Weighted clusters for a compass-type model on the Union Jack lattice, K = (1, 0.8)

Spins 1/2 with Pauli matrices σ = (X, Y, Z) sit on the infinite Union Jack lattice (the dual of the tiling 4.8²). Its 2D cell has two sites (A, B), and A(1,0) is A shifted by (1,0) cells. Each cell's six bonds form two symmetry classes:
class 1, K₁ = 1: x-bond A–A(1,0); y-bond A–A(0,1) (making a connected net)
class 2, K₂ = 0.8: x-bonds A–B, A–B(−1,1); y-bonds A–B(−1,0), A–B(0,1) (making a connected net)
H = Σ K σᵞᵢσᵞⱼ counts each bond once. Here γ is the bond's own axis. Bound the ground-state energy per site, e.

Bounds are rounded outwards (lower ones down, upper ones up). Unless stated otherwise, gaps and percentages come from the printed numbers.

Let k₁, k₂ be the means of ⟨σᵞσᵞ⟩ over each class. Then e = k₁ + 1.6 k₂. A symmetry that permutes the bonds' axes permutes X, Y and Z with them, by a rotation that includes time reversal if the permutation is odd. A site's half of its bonds splits by axis into anticommuting sums, with norms (1.8, 1.8) at A and (0.8, 0.8) at B. Their squares add, so e ≥ −(1/2)√(1.8² + 1.8²) − (1/2)√(0.8² + 0.8²) ≥ −1.8385.

Any state bounds e from above. These repeat a unit along the given cell vectors, perhaps with commuting or disjoint gates on top, so that interval arithmetic can evaluate them on the infinite lattice.
optimized unit | repeated by | e ≤
four unentangled spins | (1,1) (1,−1) | −1.3 + 10⁻⁶
four spins with 12 commuting gates exp(−iθSᶻSᶻ), one a bond, in local axes | (1,1) (1,−1) | −1.3961
one 16-site cluster | (2,−2) (1,3) | −1.3669
one 16-site and one 4-site cluster joined by four 4-site gates | (3,−1) (1,3) | −1.3924

For Anderson's cluster bound, spread one cell's total couplings, 2 for k₁ and 3.2 for k₂, over the matching terms in a cluster, to make an operator W. Averaged over its symmetry copies, ⟨W⟩ = 2e in the ground state, so e ≥ λ/2 for its lowest eigenvalue λ. The weights can be tuned, and other terms added with weights that cancel over equivalent places, since neither changes that average. These are six of 50 clusters tried with tuned weights, each the best trade-off of bound and simplicity in its size range, except IV, picked as a weaker contrast:
I, B with its four neighbours: B, A, A(1,0), A(0,−1), A(1,−1)
II, a triangle with four of its eleven neighbours: A, B, A(0,−1), A(1,−1), A(1,0), B(0,−1), B(0,1)
III, B with its four neighbours and four further sites: B, A, A(1,0), A(0,−1), A(1,−1), B(1,0), B(−1,0), B(0,1), B(0,−1)
IV, B with its four neighbours and four further sites: B, A, A(1,0), A(0,−1), A(1,−1), B(1,1), B(1,−1), B(−1,1), B(−1,−1)
V, a class-2 bond with its eight neighbours and one further site: A, B, A(0,−1), A(1,0), A(1,−1), B(−1,0), B(0,1), A(−1,0), B(−1,1), A(0,1), A(−1,1)
VI, A with its eight neighbours and four further sites: A, B, B(−1,0), B(0,1), B(−1,1), A(1,0), A(−1,0), A(0,1), A(0,−1), A(1,1), A(1,−1), A(−1,1), A(−1,−1)

The table has certified lower bounds on e, with the number of free weights in brackets. The gap is from a row's best bound to the best trial state's energy, relative to that energy's magnitude, 1.3961.
cluster | sites | bonds by class | equal weights | tuned weights | added pair terms | added four-site terms | gap | seconds
I | 5 | 4+4 | −1.5972 | none free | none free | none free | 14% | <0.1
II | 7 | 4+8 | −1.5480 | −1.5409 (4) | −1.5331 (15) | −1.5287 (48) | 9.5% | 0.6
III | 9 | 4+12 | −1.5176 | −1.5059 (2) | −1.5020 (6) | not run | 7.6% | 0.2
IV | 9 | 4+8 | −1.6692 | −1.5841 (1) | −1.5509 (3) | not run | 11% | 0.2
V | 11 | 8+14 | −1.5571 | −1.4864 (9) | −1.4569 (54) | not run | 4.4% | 9
VI | 13 | 12+16 | −1.4971 | −1.4666 (5) | −1.4474 (27) | not run | 3.7% | 29
On VI, tuned weights close 30% of the gap from −1.4971 and added pair terms 19%. The 7 sites of II beat the 9 of IV by 0.0222.

Number the sites of VI from 1 to 13. Each row's terms share its weight evenly.
for | terms | equal weight | mean in a ground state of that W | tuned weight
k₁ | 1–6, 1–7, 1–8, 1–9 | 2/3 | −0.492 | 1.2
k₁ | 6–10, 7–13, 8–12, 9–11 | 2/3 | −0.661 | 0.3
k₁ | 6–11, 7–12, 8–10, 9–13 | 2/3 | −0.552 | 0.5
k₂ | 1–2, 1–3, 1–4, 1–5 | 0.8 | −0.552 | 1.4
k₂ | 2–6, 3–9, 4–8, 5–7 | 0.8 | −0.592 | 0.7
k₂ | 2–9, 3–7, 4–6, 5–8 | 0.8 | −0.522 | 0.8
k₂ | 2–11, 3–13, 4–10, 5–12 | 0.8 | −0.656 | 0.3
Equal weights let k₂ be −0.656 on 2–11 but −0.522 on the equivalent 2–9. Tuning gives these two terms the weights 0.075 and 0.20, and both means become −0.571 in a mixture of the tuned W's lowest states. With these rounded weights, interval Cholesky factorization proves W ≥ −2.9341, so e ≥ −1.4671. The table's −1.4666 comes from a separate certificate, with the weights tuned to seven decimals.

That optimum still tells apart operators that the lattice makes equivalent. Added terms equalize the sets (a), (b) and (c) in turn, each the best of up to four tried, using six of the 22 further free weights.
set | added terms | mean just before its turn | weight
(a) | X₁X₃, X₁X₄, Y₁Y₂, Y₁Y₅ | 0.509 | −0.43
(a) | X₂X₆, X₅X₇, Y₄Y₈, Y₃Y₉ | 0.604 | 0.37
(a) | X₅X₈, X₂X₉, Y₄Y₆, Y₃Y₇ | 0.522 | 0.05
(a) | X₄X₁₀, X₃X₁₃, Y₂Y₁₁, Y₅Y₁₂ | 0.529 | 0.01
(b) | X₁X₁₀, X₁X₁₃, Y₁Y₁₁, Y₁Y₁₂ | 0.448 | −0.19
(b) | X₇X₈, X₆X₉, Y₇Y₉, Y₆Y₈ | 0.495 | 0.19
(c) | X₁X₈, X₁X₉, Y₁Y₆, Y₁Y₇ | −0.487 | 0.17
(c) | X₆X₁₀, X₇X₁₃, Y₉Y₁₁, Y₈Y₁₂ | −0.525 | −0.09
(c) | X₇X₁₂, X₆X₁₁, Y₈Y₁₀, Y₉Y₁₃ | −0.539 | −0.08
The seven earlier weights are now 1.6, 0.17, 0.23, 1.84, 0.66, 0.4, 0.3. With this rounding, W ≥ −2.9043, so e ≥ −1.4522, a gain of 0.0149. With unrounded weights, the three steps bring 73%, 13% and 14% of the gain. The table's −1.4474 comes from a separate certificate, with all 27 free weights tuned to seven decimals.

The best lower bound is the table's entry for VI with added pair terms, whose certificate isn't printed. So −1.4474 ≤ e ≤ −1.3961, which is 0.0961 to 0.1474 below the unentangled state's −1.3. Diagonalizing 16 sites with periods (2,2) (2,−2) gives an uncertified −1.4290.
uncertified mean | optimum of cluster VI | best trial state | difference × coefficient in e
k₁ | −0.5498 | −0.5270 | 0.0228
k₂ | −0.5609 | −0.5432 | 0.0283
The last column adds up to 0.0511, which differs from cluster VI's gap of 0.0513 owing to rounding.

Retuning cluster V, without added terms, at other values of K₂ gives these bounds, beside its uncertified means:
K₂ | e ≥ | k₁ | k₂
0.2 | −0.8142 | −0.60 | −0.53
0.4 | −1.0327 | −0.59 | −0.56
0.6 | −1.2579 | −0.58 | −0.57
1 | −1.7168 | −0.56 | −0.58
1.2 | −1.9487 | −0.55 | −0.58
1.6 | −2.4153 | −0.54 | −0.59
Used as a trial state at another K₂, the original ground state has energy e + (2k₂)(K₂ − 0.8), which can't be below that row's bound. Since e ≤ −1.3961, K₂ = 1.6 gives k₂ ≥ (−2.4153 + 1.3961)/1.6 ≥ −0.637 and K₂ = 0.2 gives k₂ ≤ (−0.8142 + 1.3961)/(−1.2) ≤ −0.484.